Squares of differential operators for a quartic dispersion

(a) On the line, with p = −i d/dx, let H = p⁴ + 2p² + (1/2)x². Enclose E₀, the infimum of ⟨H⟩.
(b) As in (a), with H = p⁴ + 2p² + 3x².

Bounds are rounded outwards (lower ones down, upper ones up). Gaps and percentages come from the rounded numbers as printed.

(a) H is real, so take ψ real. Products are reduced by parts: ∫fψψ′ = −½∫f′ψ², ∫fψ′ψ″ = −½∫f′ψ′² and ∫fψψ″ = ∫(½f″ψ² − fψ′²).

The squares
  ‖ψ″ + (5/16)ψ‖² = ⟨p⁴ − (5/8)p² + 25/256⟩
  (21/8)‖ψ′ + (3/7)xψ‖² = ⟨(21/8)p² + (27/56)x² − 9/8⟩
  (1/56)‖xψ‖² = ⟨(1/56)x²⟩
add up to ⟨H − 263/256⟩, so E₀ ≥ 263/256 > 1.027.

The state e^(−x²/5) has ⟨p⁴⟩ = 3/25, ⟨p²⟩ = 1/5 and ⟨x²⟩ = 5/4, so E₀ ≤ 3/25 + 2/5 + 5/8 = 229/200 = 1.145.

So 1.027 ≤ E₀ ≤ 1.145, a gap of 10% of the height above the least value of H's Weyl symbol (1.14). Numerically (uncertified) E₀ ≈ 1.1419. On the same scale the lower bound misses it by 10%, and the upper by 0.27%.

(b) The squares
  ‖ψ″ + (1/2)ψ‖² = ⟨p⁴ − p² + 1/4⟩
  3‖ψ′ + xψ‖² = ⟨3p² + 3x² − 3⟩
add up to ⟨H − 11/4⟩, so E₀ ≥ 11/4 = 2.75.

The state e^(−3x²/8) has ⟨p⁴⟩ = 27/64, ⟨p²⟩ = 3/8 and ⟨x²⟩ = 2/3, so E₀ ≤ 27/64 + 3/4 + 2 = 203/64 < 3.172.

So 2.750 ≤ E₀ ≤ 3.172, a gap of 13% of the height above the least value of H's Weyl symbol (3.14). Numerically (uncertified) E₀ ≈ 3.1354. On the same scale the lower bound misses it by 12%, and the upper by 1.2%.